Lehmann's bounds on three ¹Ag levels of Li₂H₂⁶⁺ (60° rhombus, R = 2 bohr)

Two electrons move in the continuum around fixed nuclei: Li(1), H(1), Li(2) and H(2) go round a rhombus of side R, whose angle at Li(1) is 60°, where R = 2. In atomic units Ĥ = h₁ + h₂ + 1/r₁₂, with h = −∇²/2 − 3/r_Li(1) − 1/r_H(1) − 3/r_Li(2) − 1/r_H(2). Energies omit the nuclear repulsion, 1/2 + 4·3/2 + 9/3.464 ≈ 9.098. The point group is D2h, with Li(1) at (1.73, 0, 0), H(1) at (0, 1.00, 0), Li(2) at (−1.73, 0, 0) and H(2) at (0, −1.00, 0). In the sector ¹Ag (totally symmetric), the levels are E₀ ≤ E₁ ≤ …, with each multiplet counted once. Enclose the lowest few together.

Energy bounds are rounded outwards (lower ones and ρ down, upper ones up), and certified gaps are rounded up. Heights above E₀ and their percentages come from the printed bounds.

The states of h below −1.37 are counted by the eigenvalues above 1 of its Birman–Schwinger kernel. Expanding that in 2024 Sturmians, with a bound on the rest, shows that eigenvalue number 33 is at most 0.984, so there are only 32: 8×ag + 6×b₃u + 5×b₂u + 4×b₁u + 3×b₁g + 3×b₂g + 2×b₃g + au. Gaussian orbitals |i⟩ approximate those, and b₁u + 2×ag + b₂u + b₁g + b₂g + 2×b₃u more allow for correlation. Bounds on their residuals prove h ≥ Σ eᵢ|i⟩⟨i| − 1.37(1 − P), where P projects on all 40. These are the main ones used below, with their radius about the centre of charge, their mean inverse distance from each kind of centre (which shows where they sit) and their e:

orbital | √⟨r²⟩ | ⟨1/r_Li(1)⟩ | ⟨1/r_H(1)⟩ | e
1ag | 1.78 | 1.63 | 0.51 | −6.394
1b₃u | 1.79 | 1.64 | 0.51 | −6.384
2ag | 1.24 | 0.62 | 0.94 | −4.109
2b₃u | 1.7 | 0.71 | 0.63 | −2.878
3ag | 2.6 | 0.51 | 0.45 | −2.614
3b₃u | 2.8 | 0.55 | 0.37 | −2.507
4ag | 2.2 | 0.43 | 0.59 | −2.293

Without repulsion a configuration has its bare energy, the sum of its e. A state with an electron outside P is only known to lie above −6.394 − 1.37 = −7.764, a ceiling on every bound from these orbitals. Bazley's projection restores part of the repulsion: by Cauchy–Schwarz, 1/r₁₂ is at least the operator that is (Q r₁₂ Q)⁻¹ on a set Q of configurations and 0 elsewhere, so that replacement lowers every level.

Alone in Q, a configuration is lifted by 1/⟨r₁₂⟩, which is less than its true ⟨1/r₁₂⟩, while the others stay at their bare energies. The lowest few are:

sector | configuration | bare | ⟨r₁₂⟩ | bare + 1/⟨r₁₂⟩ | ⟨1/r₁₂⟩
¹Ag | (1ag)² | −6.394 − 6.394 = −12.788 | 2.089 | −12.31 | 1.07
¹Ag | (1b₃u)² | −6.384 − 6.384 = −12.768 | 2.093 | −12.29 | 1.08
¹Ag | 1ag 2ag | −6.394 − 4.109 = −10.503 | 2.025 | −10.01 | 0.629
¹Ag | 1b₃u 2b₃u | −6.384 − 2.878 = −9.262 | 2.182 | −8.80 | 0.710
¹Ag | 1ag 3ag | −6.394 − 2.614 = −9.008 | 2.847 | −8.66 | 0.504
¹Ag | 1b₃u 3b₃u | −6.384 − 2.507 = −8.891 | 2.988 | −8.56 | 0.535
¹Ag | 1ag 4ag | −6.394 − 2.293 = −8.687 | 2.705 | −8.32 | 0.435

That projection supplies a ρ ≤ Eₙ. Take the lowest n Ritz functions ψ of K correlated Gaussians, with upper bounds λ and residuals r = (Ĥ − λ)ψ. If their matrix of (Ĥ − x)(Ĥ − ρ) has k negative eigenvalues, then at least k levels lie between x and ρ, so Eₙ₋ₖ > x. That is Lehmann's bound. Even with half its kinetic energy, h is certified to stay above −13.9. So with T the electrons' kinetic energy and any s > 0, Ĥ + c ≥ (T + s)/2 for c = 27.8 + s/2. Dividing the product by Ĥ + c gives a weighted bound, in which (ρ + c)μ takes the place of ‖r‖² when x is near λ, for a certified μ ≥ 2⟨r|(T + s)⁻¹|r⟩. For comparison, "one by one" estimates the gap from applying that to single functions from the top down, each taking as its ρ the better of the result for the level above and Bazley's bound on it.

¹Ag has 10·11/2 (ag⊗ag) + 8·9/2 (b₃u⊗b₃u) + 6·7/2 (b₂u⊗b₂u) + 5·6/2 (b₁u⊗b₁u) + 4·5/2 (b₁g⊗b₁g) + 4·5/2 (b₂g⊗b₂g) + 2·3/2 (b₃g⊗b₃g) + 1·2/2 (au⊗au) = 151 configurations. With Q made from the lowest orbitals:

orbitals | size of Q | E₀ ≥ | E₁ ≥ | E₂ ≥ | E₃ ≥
1 | 1 | −12.768 | −12.310 | −10.503 | −9.262
2 | 2 | −12.488 | −11.423 | −10.503 | −9.262
3 | 4 | −12.487 | −11.408 | −9.987 | −9.262
4 | 5 | −12.487 | −11.408 | −9.985 | −9.262
6 | 8 | −12.486 | −11.393 | −9.956 | −9.008
9 | 13 | −12.485 | −11.386 | −9.953 | −8.891
13 | 23 | −12.484 | −11.367 | −9.952 | −8.734
32 | 98 | −12.484 | −11.345 | −9.944 | −8.707
36 | 128 | −12.483 | −11.312 | −9.939 | −8.704
40 | 151 | −12.483 | −11.235 | −9.930 | −8.702

Take n = 3, ρ = −8.702, s = 10 and c = 32.8. In brackets is each Ritz value's gap to its weighted lower bound, with both rounded outwards:

K | λ₀ | λ₁ | λ₂ | seconds
6 | −12.283 (3.847) | −10.888 (3.559) | −9.666 (4.304) | 0.6
12 | −12.425 (0.571) | −11.003 (1.384) | −9.831 (1.802) | 1.1
24 | −12.462 (0.066) | −11.065 (0.151) | −9.879 (0.480) | 2.6
48 | −12.465 (0.012) | −11.072 (0.022) | −9.893 (0.068) | 8.7
96 | −12.46627 (0.00082) | −11.0729 (0.0021) | −9.8949 (0.0085) | 31
192 | −12.466323 (0.000088) | −11.07306 (0.00022) | −9.89510 (0.00070) | 120

At K = 192, the certified gaps compare with the estimates from the matrix's diagonal alone:

level | ‖r‖²/(ρ − λ) | unweighted gap | μ(ρ + c)/(ρ − λ) | weighted gap | one by one
E₀ | 0.932/3.764323 ≈ 0.25 | 0.25 | 1.35×10⁻⁵·24.098/3.764323 ≈ 8.6×10⁻⁵ | 0.000088 | 0.00021
E₁ | 0.803/2.37106 ≈ 0.34 | 0.35 | 2.03×10⁻⁵·24.098/2.37106 ≈ 0.00021 | 0.00022 | 0.00039
E₂ | 0.683/1.19310 ≈ 0.57 | 0.57 | 3.42×10⁻⁵·24.098/1.19310 ≈ 0.00069 | 0.00070 | 0.00069

level | leading configurations (uncertified) | best enclosure | height above E₀
E₀ | (1ag)² 50%, (1b₃u)² 49% | [−12.466411, −12.466323] | —
E₁ | (1b₃u)² 48%, (1ag)² 46% | [−11.07328, −11.07306] | [1.393043, 1.393351] (±0.011%)
E₂ | 1ag 2ag 93% | [−9.89580, −9.89510] | [2.570523, 2.571311] (±0.015%)